A wire network of four cells at flux 1/12 per square

· 1 2 · ·
3 4 4 4 4

Equal digits mark the unit squares of one cell, and thin wires follow the cells' outlines. With f = 1/12 flux quanta per square, bound the lowest eigenvalue λ of (−i d/ds − a)², where a is the vector potential along a wire and junctions are Kirchhoff. In a superconductor, λ sets the Little–Parks shift of Tc.

Bounds are rounded outwards (lower ones down, upper ones up). Percentages come from the printed bounds.

From the picture's lower left corner, the junctions are at A(2, 2), B(1, 1), C(2, 1), D(3, 1), E(1, 0). A ring of length P whose flux is δ from an integer costs at least (2πδ/P)². Share out each wire's kinetic energy among rings:

cells enclosed | wires | P | flux | level | share | share×level ≥
3 | BE BE′ | 4 | 1/12 | π²/576 | 1/2 | 0.0085
1, 2 | AB AD BC CD | 6 | 1/6 | π²/324 | 1/2 | 0.0152
1, 4 | AB AC BE CD DE | 12 | 5/12 | 25π²/5184 | 1/2 | 0.0237
2, 3, 4 | AC AD BC BE′ DE | 14 | 1/2 | π²/196 | 1/2 | 0.0251

No wire's shares may exceed 1 in all, and each wire collects share×level from every ring through it. The phase θ is for later.

wire | cells beside it | ℓ | θ = 2πf∫x dy | share used | cost per probability
AB | 1 | 2 | −π/6 | 1 | 0.0152 + 0.0237 = 0.0389
AC | 1, 2 | 1 | −π/3 | 1 | 0.0237 + 0.0251 = 0.0488
AD | 2 | 2 | −π/2 | 1 | 0.0152 + 0.0251 = 0.0403
BC | 1, 4 | 1 | 0 | 1 | 0.0152 + 0.0251 = 0.0403
BE | 3, 4 | 1 | −π/6 | 1 | 0.0085 + 0.0237 = 0.0322
BE′ | 3 | 3 | 0 | 1 | 0.0085 + 0.0251 = 0.0336
CD | 2, 4 | 1 | 0 | 1 | 0.0152 + 0.0237 = 0.0389
DE | 4 | 7 | −5π/6 | 1 | 0.0237 + 0.0251 = 0.0488

The cheapest wire bounds the whole, so λ ≥ 0.0322, set by BE. From above, London's trial state has constant modulus. If its phase winds (0, 0, 0, 0) times around the cells, its loop currents 2πj obey Kirchhoff's equations, with lengths as resistances and winding − flux as the source:

4j₁ − j₂ − j₄ = −1/12
−j₁ + 4j₂ − j₄ = −1/12
4j₃ − j₄ = −1/12
−j₁ − j₂ − j₃ + 10j₄ = −1/3

Thus j ≈ (−0.042813, −0.042813, −0.032110, −0.045107), and Σj×(right side) ≈ 0.024847. Times 4π², over the total length 18, this gives λ ≤ 0.05450. The windings (0, 0, 0, 1) give the next-lowest value, 0.09810.

Solving on each wire gives an exact count. The levels below k² number Σ⌊kℓ/π⌋ plus the negative pivots of the Hermitian matrix with diagonal Σ cot kℓ and off-diagonals −Σexp(iθ)/sin kℓ.

Here every kℓ is below π, so only the pivots count.

k | pivots, A to E | count
0.2265 | 8.45, 11.4, 7.98, 1.60, 0.00048 | 0
0.2266 | 8.44, 11.3, 7.97, 1.60, −0.0027 | 1

The count gives 0.051302 ≤ λ ≤ 0.051348. The rings reach 63% of that upper bound, and London's exceeds it by 6.1%.

The three methods at this and other fields:

flux f | rings' bound, best shares | λ | London's bound | windings
1/20 | 0.0126 | 0.0193 to 0.0194 | 0.0197 | (0, 0, 0, 0)
1/12 | 0.0347 | 0.051302 to 0.051348 | 0.0545 | (0, 0, 0, 0)
1/10 | 0.0386 | 0.0666 to 0.0667 | 0.0785 | (0, 0, 0, 0)
1/5 | 0.0281 | 0.0645 to 0.0646 | 0.0805 | (0, 0, 0, 1)
3/10 | 0.0685 | 0.112 to 0.113 | 0.236 | (0, 0, 0, 1)
2/5 | 0.0577 | 0.122 to 0.123 | 0.322 | (0, 0, 0, 2)
1/2 | 0.0685 | 0.115 to 0.116 | 0.361 | (0, 1, 0, 2)